Exactly solvable pieces for the spin-1 Heisenberg model on a modulated square lattice, J = (1, 1/2, 1, 1/3)

Spins 1 sit on an infinite square lattice with a periodic pattern of couplings. Its 2D cell has three sites (A1, A2, B), and A1(1,0) is A1 shifted by (1,0) cells. Each cell's six bonds form four symmetry classes:
class 1, J₁ = 1: A1–B, A2–B (making three-site paths)
class 2, J₂ = 1/2: A1–A1(1,0), A2–A2(1,0) (making chains)
class 3, J₃ = 1: B–B(1,0) (making chains)
class 4, J₄ = 1/3: A1–A2(0,−1) (making dimers)
H = Σ J Sᵢ·Sⱼ counts each bond once, with ħ = 1. Bound the ground-state energy per site, e.

Decimal bounds are rounded outwards (lower ones down, upper ones up). Gaps and percentages come from the printed numbers.

Let cₖ be the mean of ⟨S·S⟩ over class k. The classes have 2/3, 2/3, 1/3 and 1/3 bonds per site, so e = (2/3)c₁ + (1/3)c₂ + (1/3)c₃ + (1/9)c₄. An operator inequality on a small piece, averaged over its symmetry copies, constrains c₁, c₂, c₃ and c₄ in any state. Minimizing e under such constraints gives a lower bound. A piece's sites are numbered as listed, and a sum of spins shares its letter with its quantum number.

Single bonds allow −2 ≤ c₁, c₂, c₃, c₄ ≤ 1, so e ≥ −26/9, with the optimum c = (−2, −2, −2, −2).

Stars.
(a) On the three-arm star {A1, B, A1(1,0), A1(−1,0)}, K = S₂+S₃+S₄ and T = S₁+K give S₁·K = (1/2)T(T+1) − (1/2)K(K+1) − 1, with minimum −4 at (K, T) = (3, 2) (next −3 at (2, 1), then −2 at (1, 0)). Its bonds 1–2 (class 1) and 1–3, 1–4 (class 2) give c₁ + 2c₂ ≥ −4, which the last optimum's −6 violates.
(b) The three-arm star {B, A1, A2, B(1,0)} has the levels of (a). Its bonds 1–2, 1–3 (class 1) and 1–4 (class 3) give 2c₁ + c₃ ≥ −4, which the last optimum's −6 violates.
(c) On the four-arm star {B, A1, A2, B(1,0), B(−1,0)}, K = S₂+S₃+S₄+S₅ and T = S₁+K give S₁·K = (1/2)T(T+1) − (1/2)K(K+1) − 1, with minimum −5 at (K, T) = (4, 3) (next −4 at (3, 2), then −3 at (2, 1)). Its bonds 1–2, 1–3 (class 1) and 1–4, 1–5 (class 3) give 2c₁ + 2c₃ ≥ −5, which the last optimum's −8 violates.
(d) The four-arm star {A1, B, A1(1,0), A1(−1,0), A2(0,−1)} has the levels of (c). Its bonds 1–2 (class 1), 1–3, 1–4 (class 2) and 1–5 (class 4) give c₁ + 2c₂ + c₄ ≥ −5, which the last optimum's −8 violates.
By (a), (b), (c) and (d), e = (1/18)(c₁ + 2c₂) + (1/6)(2c₁ + c₃) + (1/12)(2c₁ + 2c₃) + (1/9)(c₁ + 2c₂ + c₄) ≥ −2/9 − 2/3 − 5/12 − 5/9 = −67/36, now at c = (−3/2, −5/4, −1, −1).

Complete multipartite pieces.
(e) On the square {A1, B(1,0), B, A1(1,0)} (opposite corners first), K = S₁+S₂, L = S₃+S₄ and T = K+L give K·L = (1/2)T(T+1) − (1/2)L(L+1) − (1/2)K(K+1), with minimum −6 at (K, L, T) = (2, 2, 0) (next −5 at (2, 2, 1)). Its bonds 1–3, 2–4 (class 1), 1–4 (class 2) and 2–3 (class 3) give 2c₁ + c₂ + c₃ ≥ −6, which the last optimum's −21/4 satisfies.
They gain nothing, as c = (−3/2, −5/4, −1, −1) still satisfies both inequalities kept for these pieces. The other is 2c₂ + 2c₄ ≥ −6, from equal weights on the square {A1, A2(1,−1), A1(1,0), A2(0,−1)} (opposite corners first).

Trial states give upper bounds.
Put B down and A1 and A2 up, reversing with each step along the first or second axis. Then 2 of 2, 2 of 2, 1 of 1 and 1 of 1 bonds are antiparallel, so c = (−1, −1, −1, −1) and e ≤ −13/9 < −1.4444.
On each antiparallel bond, with i up and j down, now apply exp(−2iθ SˣᵢSʸⱼ), and write s = sin θ, u = cos θ. These gates commute, and a partner of spin S shortens a site's mean spin by u^(2S). Summing 2S over a site's partners gives m = 8. With g = uᵐ⁻¹, a gated bond's ⟨S·S⟩ is multiplied by gᵢgⱼ + s(gᵢ + gⱼ):
  c₁ = −u¹⁴ − 2su⁷
  c₂ = −u¹⁴ − 2su⁷
  c₃ = −u¹⁴ − 2su⁷
  c₄ = −u¹⁴ − 2su⁷
At s = 0.13, c ≈ (−1.13247, −1.13247, −1.13247, −1.13247) and e ≤ −1.6357.

Each row keeps the pieces above it, except in the last column. Gaps run from the exact fractions above to the −1.6357 of the gated state, relative to its magnitude.
pieces added | inequalities kept for these pieces (the strongest for each left side) | e ≥ | gap | e ≥ from these and single bonds
single bonds | 8 | −2.8889 | 77% | −2.8889
stars | 13 | −1.8612 | 14% | −1.8612
complete multipartite pieces | 2 | −1.8612 | 14% | −2.2223
The last column also rests on:
  for complete multipartite pieces, e = (1/9)c₄ + (1/3)(2c₁ + c₂ + c₃) ≥ −2/9 − 2 = −20/9
Of the inequalities kept in all rows together, nine aren't printed above, as no bound in the table needs them.

So −1.8612 ≤ e ≤ −1.6357. The gated state leaves slack 0.6026 in (a), 0.6026 in (b), 0.4701 in (c) and 0.4701 in (d). Multiplied by 1/18, 1/6, 1/12 and 1/9, that is 15%, 45%, 17% and 23% of the gap of 0.2255. With e ≤ −1.6357, single bonds and the lettered inequalities force c₁ ≤ −0.382; −1.809 ≤ c₂ ≤ −0.240; c₃ ≤ 0.427.

Varying J₄ alone also uses:
  c₁ + c₄ ≥ −3, from equal weights on the two-arm star {A1, B, A2(0,−1)}
The bound is then a broken line:
J₄ | optimal c | e ≥
0 to 1/2 | (−3/2, −5/4, −1, −1) | −7/4 − (1/3)J₄
1/2 to 1 | (−3/2, −1, −1, −3/2) | −5/3 − (1/2)J₄
1 to 2 | (−1, −1, −3/2, −2) | −3/2 − (2/3)J₄